Building the Kantorovich potential of three dipoles on 13 sites of a square lattice

A finite lattice model has three dipoles, at most one per site. The sites are A (2,0), B (2,1), C (3,1), D (4,1), E (2,2), F (3,2), G (4,2), H (5,2), J (6,2), K (0,3), L (1,3), M (2,3), P (5,3):

      A
      B C D
      E F G H J
  K L M     P

The dipolar pair energy 400/r³ is rounded to w = 400, 141, 50, 36, 18, 15, 13, 9, 6, 6, 5, 4, 3, 3, 2 at squared distances r² = 1, 2, 4, 5, 8, 9, 10, 13, 16, 17, 18, 20, 25, 26, 37. The mean occupations are ρ = A 0.2, B 0.3, C 0.1, D 0.2, E 0.3, F 0.1, G 0.1, H 0.3, J 0.4, K 0.1, L 0.3, M 0.4, P 0.2. A plan is a mixture of configurations (lists of occupied sites) with these means, and V is the least mean repulsion of any plan. No quantum state with these occupations has less.

The pair energies are
    B   C   D   E   F   G   H   J  K   L   M   P
A 400 141  36  50  36  18   9   4  9  13  15   5
B     400  50 400 141  36  13   6 18  36  50   9
C         400 141 400 141  36  13  9  18  36  18
D              36 141 400 141  36  4   9  18  36
E                 400  50  15   6 36 141 400  13
F                     400  50  15 13  36 141  36
G                         400  50  6  13  36 141
H                             400  3   6  13 400
J                                  2   3   6 141
K                                    400  50   3
L                                        400   6
M                                             15

Given any potential u on the sites, call a configuration's repulsion minus its sum of u its net energy. If c is the lowest of the 286 net energies, averaging gives V ≥ c + Σ u_i ρ_i. Start from the Fermi–Amaldi potential, 2/3 of Σ_{j≠i} w_ij ρ_j, rounded: u = A 119, B 206, C 243, D 134, E 274, F 250, G 234, H 223, J 114, K 109, L 179, M 198, P 146. The lowest is CHL, with c = 60 − 243 − 223 − 179 = −585, so V ≥ −585 + 552.8 = −32.2.

If every lowest configuration has at most k dipoles in a set S, but ρ(S) > k, raising u on S by δ gains δ(ρ(S) − k), until a fuller configuration ties. Each step scans many sets for an S with a large gain. It lists the configurations that are lowest, then one that ties with them soonest and its present net energy.
1. S = ADJKLMP has ρ = 1.8 but gets 1 from CHL. CLP has 2 there, at 42 − 243 − 179 − 146 = −526, so δ = 59. Now u = (178, 206, 243, 193, 274, 250, 234, 223, 173, 168, 238, 257, 205), c = −644, V ≥ 15.
2. S = BDEGJ has ρ = 1.3 but gets none from CHL, CLP. EGJ has 3 there, at 106 − 274 − 234 − 173 = −575, so δ = 69/3 = 23. Now u = (178, 229, 243, 216, 297, 250, 257, 223, 196, 168, 238, 257, 205), c = −644, V ≥ 44.9.
3. S = ABDFHJKP has ρ = 1.8 but gets 1 from CHL, CLP, EGJ. BHL has 2 there, at 55 − 229 − 223 − 238 = −635, so δ = 9. Now u = (187, 238, 243, 225, 297, 259, 257, 232, 205, 177, 238, 257, 214), c = −653, V ≥ 52.1.
4. S = ABJKP has ρ = 1.2 but gets at most 1 from BHL, CHL, CLP, EGJ. BLP has 2 there, at 51 − 238 − 238 − 214 = −639, so δ = 14. Now u = (201, 252, 243, 225, 297, 259, 257, 232, 219, 191, 238, 257, 228), c = −667, V ≥ 54.9.
5. S = ADKLM has ρ = 1.2 but gets at most 1 from BHL, BLP, CLP, EGJ. AHM has 2 there, at 37 − 201 − 232 − 257 = −653, so δ = 14. Now u = (215, 252, 243, 239, 297, 259, 257, 232, 219, 205, 252, 271, 228), c = −681, V ≥ 57.7.
6. S = DEFGJ has ρ = 1.1 but gets none from AHM, BHL, BLP, CLP. AGL has 1 there, at 44 − 215 − 257 − 252 = −680, so δ = 1. Now u = (215, 252, 243, 240, 298, 260, 258, 232, 220, 205, 252, 271, 228), c = −681, V ≥ 58.8.
7. S = F has ρ = 0.1 but gets none from AGL, AHM, AJM, BHL, BJM, BLP, CJL, CLP, DEP, EHK. FJL has 1 there, at 54 − 260 − 220 − 252 = −678, so δ = 3. Now u = (215, 252, 243, 240, 298, 263, 258, 232, 220, 205, 252, 271, 228), c = −681, V ≥ 59.1.

No set is short now, yet the lowest configurations still can't be mixed into ρ. Maximizing over all potentials at once, a linear program, gives u = (215, 254, 247, 252, 277, 267, 258, 230, 216, 215, 239, 260, 224), c = −668 and V ≥ 59.3. Its lowest configurations do yield a plan, which attains that bound:
probability | configuration | repulsion | sum of u
0.2 | BJM | 6 + 50 + 6 = 62 | 730
0.2 | DEP | 36 + 36 + 13 = 85 | 753
0.1 | AGL | 18 + 13 + 13 = 44 | 712
0.1 | AHM | 9 + 15 + 13 = 37 | 705
0.1 | BHM | 13 + 50 + 13 = 76 | 744
0.1 | CJL | 13 + 18 + 3 = 34 | 702
0.1 | EHK | 15 + 36 + 3 = 54 | 722
0.1 | FJL | 15 + 36 + 3 = 54 | 722
Hence V = 0.2·62 + 0.2·85 + 0.1·44 + 0.1·37 + 0.1·76 + 0.1·34 + 0.1·54 + 0.1·54 = 59.3, which is 355.26 below the mean field, Σ_{i<j} w_ij ρ_i ρ_j = 414.56. Relative to that 355.26, the gap was 26% initially, 4.1% after step 2, 1.2% after step 4, 0.14% after step 6 and 0.056% after step 7.

Since c doesn't depend on ρ, the same u is a tangent bound for every other density:
charge moved | tangent bound | exact | an optimal plan
0.1 from C to D | 59.3 + 0.1·5 = 59.8 | 59.8 | 0.2 BJM + 0.2 DEP + 0.1 AGL + 0.1 AHM + 0.1 BHL + 0.1 DJM + 0.1 EHK + 0.1 FJL
0.2 from L to B | 59.3 + 0.2·15 = 62.3 | 66.9 | 0.3 BHM + 0.2 DEP + 0.1 AEJ + 0.1 AFJ + 0.1 BGK + 0.1 BJM + 0.1 CJL
0.3 from B to J | 59.3 − 0.3·38 = 47.9 | 72.2 | 0.2 AHM + 0.2 DJM + 0.2 EJP + 0.1 CJL + 0.1 EHK + 0.1 FJL + 0.1 GJL
0.3 from J to H | 59.3 + 0.3·14 = 63.5 | 64.7 | 0.3 BHM + 0.2 DEP + 0.1 AGL + 0.1 AHM + 0.1 CHL + 0.1 EHK + 0.1 FJL